Bazley against Temple for masses 1, 1 and 200 and charges −3/2, −1 and 4

In the 3D continuum (ħ = 1), three particles with masses 1, 1 and 200 and charges −3/2, −1 and 4 have
H = p₁²/2 + p₂²/2 + p₃²/400 + 3/(2r₁₂) − 6/r₁₃ − 4/r₂₃.
E is the bottom of the spectrum at zero total momentum, with no exchange symmetry imposed.

Final and intermediate bounds are rounded outwards (lower ones down, upper ones up), with the masses around a fixed centre rounded up. Gaps come from the printed bounds.

1. Bazley's projection. Since p₃² = (p₁ + p₂)² = p₁²/2 − p₂² + 2((1/2)p₁ + p₂)², the kinetic energy is at least that of masses 0.998 and 1.01 around a fixed centre. Without 3/(2r₁₂) the ground state is exp(−5.988r₁₃ − 4.04r₂₃), at −17.964 − 8.08 = −26.044, and the next level is 6.06 higher. That alone gives E ≥ −26.044. The bare ground state has ⟨r₁₂⟩ = 3/11.976 + 3/8.08 − (3·5.988² + 7·5.988·4.04 + 3·4.04²)/(2·10.028³) ≤ 0.4603, so by Cauchy–Schwarz 3/(2r₁₂) is at least (3/2)/0.4603 times its projector. That lifts this one state and leaves the next level where it is.
E ≥ −26.044 + min((3/2)/0.4603, 6.06) ≥ −22.786. It also shows that H's second level is at least −19.984.

2. Unscreened exponents. For ψ = exp(−5.97r₁₃ − 3.98r₂₃),
Hψ/ψ = −25.86935325 − 0.00015/r₁₃ − 0.0001/r₂₃ + 3/(2r₁₂) − 0.118803·cos θ, with θ the angle at 3.
1/r₁₃ has mean and standard deviation 5.97, and 1/r₂₃ has 3.98; cos θ has mean 0 and variance 1/3. These are independent. Particle 2's cloud has the potential 1/r − (3.98 + 1/r)e^(−7.96r), and ⟨1/r₁₂²⟩ = ∫k dk/((1 + k²/142.5636)(1 + k²/63.3616))².
⟨1/r₁₂⟩ = 5.97·3.98·(5.97² + 3·5.97·3.98 + 3.98²)/9.95³ = 2.96112
⟨1/r₁₂²⟩ = 2·23.7606²·51.4813/19.8005² − 8·23.7606⁴·ln(5.97/3.98)/19.8005³ ≈ 15.0844, so Var(1/r₁₂) ≈ 6.3162
⟨1/(r₁₂r₁₃)⟩ = 5.97²·3.98·13.93/9.95² ≈ 19.9589, so their covariance is about 2.2810
⟨1/(r₁₂r₂₃)⟩ = 3.98²·5.97·15.92/9.95² ≈ 15.2068, so their covariance is about 3.4215
⟨cos θ/r₁₂⟩ = 23.7606²/9.95³ = 0.57312
H's mean is −25.86935325 − 0.00015·5.97 − 0.0001·3.98 + (3/2)·2.96112, between −21.429 and −21.428, so E ≤ −21.428. Its variance, about (0.00015·5.97)² + (0.0001·3.98)² + 0.118803²/3 + (9/4)·6.3162 − 0.00045·2.2810 − 0.0003·3.4215 − 0.356409·0.57312, is at most 14.01.
Temple's inequality, mean − variance/(second level − mean), gives E ≥ −21.429 − 14.01/(21.428 − 19.984) ≥ −31.132.

3. Screened exponents. For ψ = exp(−5.8r₁₃ − 3r₂₃),
Hψ/ψ = −21.4266 − 0.171/r₁₃ − 0.985/r₂₃ + 3/(2r₁₂) − 0.087·cos θ.
1/r₁₃ has mean and standard deviation 5.8, and 1/r₂₃ has 3.
⟨1/r₁₂⟩ = 5.8·3·(5.8² + 3·5.8·3 + 3²)/8.8³ ≈ 2.42155
⟨1/r₁₂²⟩ = 2·17.4²·42.64/24.64² − 8·17.4⁴·ln(5.8/3)/24.64³ ≈ 10.2114, so Var(1/r₁₂) ≈ 4.3475
⟨1/(r₁₂r₁₃)⟩ = 5.8²·3·11.8/8.8² ≈ 15.3778, so their covariance is about 1.3328
⟨1/(r₁₂r₂₃)⟩ = 3²·5.8·14.6/8.8² ≈ 9.84143, so their covariance is about 2.5768
⟨cos θ/r₁₂⟩ = 17.4²/8.8³ ≈ 0.44427
H's mean is −21.4266 − 0.171·5.8 − 0.985·3 + (3/2)·2.42155, between −21.742 and −21.741, so E ≤ −21.741. Its variance, about (0.171·5.8)² + (0.985·3)² + 0.087²/3 + (9/4)·4.3475 − 0.513·1.3328 − 2.955·2.5768 − 0.261·0.44427, is at most 11.09.
Temple's inequality gives E ≥ −21.742 − 11.09/(21.741 − 19.984) ≥ −28.054.

4. Retuned exponents, aimed at Temple's bound. For ψ = exp(−5.9r₁₃ − 3.3r₂₃),
Hψ/ψ = −22.96425 − 0.0705/r₁₃ − 0.6835/r₂₃ + 3/(2r₁₂) − 0.09735·cos θ.
1/r₁₃ has mean and standard deviation 5.9, and 1/r₂₃ has 3.3.
⟨1/r₁₂⟩ = 5.9·3.3·(5.9² + 3·5.9·3.3 + 3.3²)/9.2³ ≈ 2.603124
⟨1/r₁₂²⟩ = 2·19.47²·45.7/23.92² − 8·19.47⁴·ln(5.9/3.3)/23.92³ ≈ 11.75030, so Var(1/r₁₂) ≈ 4.9740
⟨1/(r₁₂r₁₃)⟩ = 5.9²·3.3·12.5/9.2² ≈ 16.96494, so their covariance is about 1.6065
⟨1/(r₁₂r₂₃)⟩ = 3.3²·5.9·15.1/9.2² ≈ 11.46255, so their covariance is about 2.8722
⟨cos θ/r₁₂⟩ = 19.47²/9.2³ ≈ 0.48682
H's mean is −22.96425 − 0.0705·5.9 − 0.6835·3.3 + (3/2)·2.603124, between −21.732 and −21.731, so E ≤ −21.731. Its variance, about (0.0705·5.9)² + (0.6835·3.3)² + 0.09735²/3 + (9/4)·4.9740 − 0.2115·1.6065 − 2.0505·2.8722 − 0.29205·0.48682, is at most 10.09.
Temple's inequality gives E ≥ −21.732 − 10.09/(21.731 − 19.984) ≥ −27.508.

Result: −22.786 ≤ E ≤ −21.741. Relative to the trial state's total binding, 21.741, the gaps are 19.8% (no repulsion), 4.8% (Bazley), 43.2% (Temple, unscreened exponents), 29.0% (Temple, screened exponents) and 26.5% (Temple, retuned exponents). A large basis gives −21.848 (uncertified), 0.938 above the lower bound and 0.107 below the upper. By Eckart's inequality, the ground state's weight in exp(−5.8r₁₃ − 3r₂₃) is at least (21.741 − 19.984)/(22.786 − 19.984) ≥ 0.62.

Second case. Three particles with masses 1, 1 and 200 and charges −2, −1 and 6 have
H = p₁²/2 + p₂²/2 + p₃²/400 + 2/r₁₂ − 12/r₁₃ − 6/r₂₃.

1. Bazley's projection. Since p₃² = (p₁ + p₂)² = p₁²/2 − p₂² + 2((1/2)p₁ + p₂)², the kinetic energy is at least that of masses 0.998 and 1.01 around a fixed centre. Without 2/r₁₂ the ground state is exp(−11.976r₁₃ − 6.06r₂₃), at −71.856 − 18.18 = −90.036, and the next level is 13.635 higher. That alone gives E ≥ −90.036. The bare ground state has ⟨r₁₂⟩ = 3/23.952 + 3/12.12 − (3·11.976² + 7·11.976·6.06 + 3·6.06²)/(2·18.036³) ≤ 0.2835, so by Cauchy–Schwarz 2/r₁₂ is at least 2/0.2835 times its projector.
E ≥ −90.036 + min(2/0.2835, 13.635) ≥ −82.982. It also shows that H's second level is at least −76.401.

2. Unscreened exponents. For ψ = exp(−11.9r₁₃ − 5.97r₂₃),
Hψ/ψ = −89.06857725 − 0.0405/r₁₃ − 0.00015/r₂₃ + 2/r₁₂ − 0.355215·cos θ, with θ the angle at 3.
1/r₁₃ has mean and standard deviation 11.9, and 1/r₂₃ has 5.97; cos θ has mean 0 and variance 1/3. These are independent. Particle 2's cloud has the potential 1/r − (5.97 + 1/r)e^(−11.94r), and ⟨1/r₁₂²⟩ = ∫k dk/((1 + k²/566.44)(1 + k²/142.5636))².
⟨1/r₁₂⟩ = 11.9·5.97·(11.9² + 3·11.9·5.97 + 5.97²)/17.87³ ≈ 4.85999
⟨1/r₁₂²⟩ = 2·71.043²·177.2509/105.9691² − 8·71.043⁴·ln(11.9/5.97)/105.9691³ ≈ 41.2032, so Var(1/r₁₂) ≈ 17.584
⟨1/(r₁₂r₁₃)⟩ = 11.9²·5.97·23.84/17.87² ≈ 63.1140, so their covariance is about 5.2801
⟨1/(r₁₂r₂₃)⟩ = 5.97²·11.9·29.77/17.87² ≈ 39.5390, so their covariance is about 10.525
⟨cos θ/r₁₂⟩ = 71.043²/17.87³ ≈ 0.88444
H's mean is −89.06857725 − 0.0405·11.9 − 0.00015·5.97 + 2·4.85999, between −79.832 and −79.831, so E ≤ −79.831. Its variance, about (0.0405·11.9)² + (0.00015·5.97)² + 0.355215²/3 + 4·17.584 − 0.162·5.2801 − 0.0006·10.525 − 1.42086·0.88444, is at most 68.50.
Temple's inequality, mean − variance/(second level − mean), gives E ≥ −79.832 − 68.50/(79.831 − 76.401) ≥ −99.803.

3. Screened exponents. For ψ = exp(−11.8r₁₃ − 4.6r₂₃),
Hψ/ψ = −80.601 − 0.141/r₁₃ − 1.377/r₂₃ + 2/r₁₂ − 0.2714·cos θ.
1/r₁₃ has mean and standard deviation 11.8, and 1/r₂₃ has 4.6.
⟨1/r₁₂⟩ = 11.8·4.6·(11.8² + 3·11.8·4.6 + 4.6²)/16.4³ ≈ 3.977713
⟨1/r₁₂²⟩ = 2·54.28²·160.4/118.08² − 8·54.28⁴·ln(11.8/4.6)/118.08³ ≈ 28.05269, so Var(1/r₁₂) ≈ 12.230
⟨1/(r₁₂r₁₃)⟩ = 11.8²·4.6·21/16.4² ≈ 50.00961, so their covariance is about 3.0726
⟨1/(r₁₂r₂₃)⟩ = 4.6²·11.8·28.2/16.4² ≈ 26.17936, so their covariance is about 7.8819
⟨cos θ/r₁₂⟩ = 54.28²/16.4³ ≈ 0.66796
H's mean is −80.601 − 0.141·11.8 − 1.377·4.6 + 2·3.977713, between −80.644 and −80.643, so E ≤ −80.643. Its variance, about (0.141·11.8)² + (1.377·4.6)² + 0.2714²/3 + 4·12.230 − 0.564·3.0726 − 5.508·7.8819 − 1.0856·0.66796, is at most 45.97.
Temple's inequality gives E ≥ −80.644 − 45.97/(80.643 − 76.401) ≥ −91.481.

4. Retuned exponents, aimed at Temple's bound. For ψ = exp(−11.9r₁₃ − 4.8r₂₃),
Hψ/ψ = −82.736625 − 0.0405/r₁₃ − 1.176/r₂₃ + 2/r₁₂ − 0.2856·cos θ.
1/r₁₃ has mean and standard deviation 11.9, and 1/r₂₃ has 4.8.
⟨1/r₁₂⟩ = 11.9·4.8·(11.9² + 3·11.9·4.8 + 4.8²)/16.7³ ≈ 4.12089
⟨1/r₁₂²⟩ = 2·57.12²·164.65/118.57² − 8·57.12⁴·ln(11.9/4.8)/118.57³ ≈ 30.0381, so Var(1/r₁₂) ≈ 13.056
⟨1/(r₁₂r₁₃)⟩ = 11.9²·4.8·21.5/16.7² ≈ 52.4011, so their covariance is about 3.3625
⟨1/(r₁₂r₂₃)⟩ = 4.8²·11.9·28.6/16.7² ≈ 28.1166, so their covariance is about 8.3363
⟨cos θ/r₁₂⟩ = 57.12²/16.7³ ≈ 0.70053
H's mean is −82.736625 − 0.0405·11.9 − 1.176·4.8 + 2·4.12089, between −80.622 and −80.621, so E ≤ −80.621. Its variance, about (0.0405·11.9)² + (1.176·4.8)² + 0.2856²/3 + 4·13.056 − 0.162·3.3625 − 4.704·8.3363 − 1.1424·0.70053, is at most 43.79.
Temple's inequality gives E ≥ −80.622 − 43.79/(80.621 − 76.401) ≥ −90.999.

Result: −82.982 ≤ E ≤ −80.643. Relative to the trial state's total binding, 80.643, the gaps are 11.6% (no repulsion), 2.9% (Bazley), 23.8% (Temple, unscreened exponents), 13.4% (Temple, screened exponents) and 12.8% (Temple, retuned exponents). A large basis gives −80.769 (uncertified). By Eckart's inequality, the ground state's weight in exp(−11.8r₁₃ − 4.6r₂₃) is at least (80.643 − 76.401)/(82.982 − 76.401) ≥ 0.64.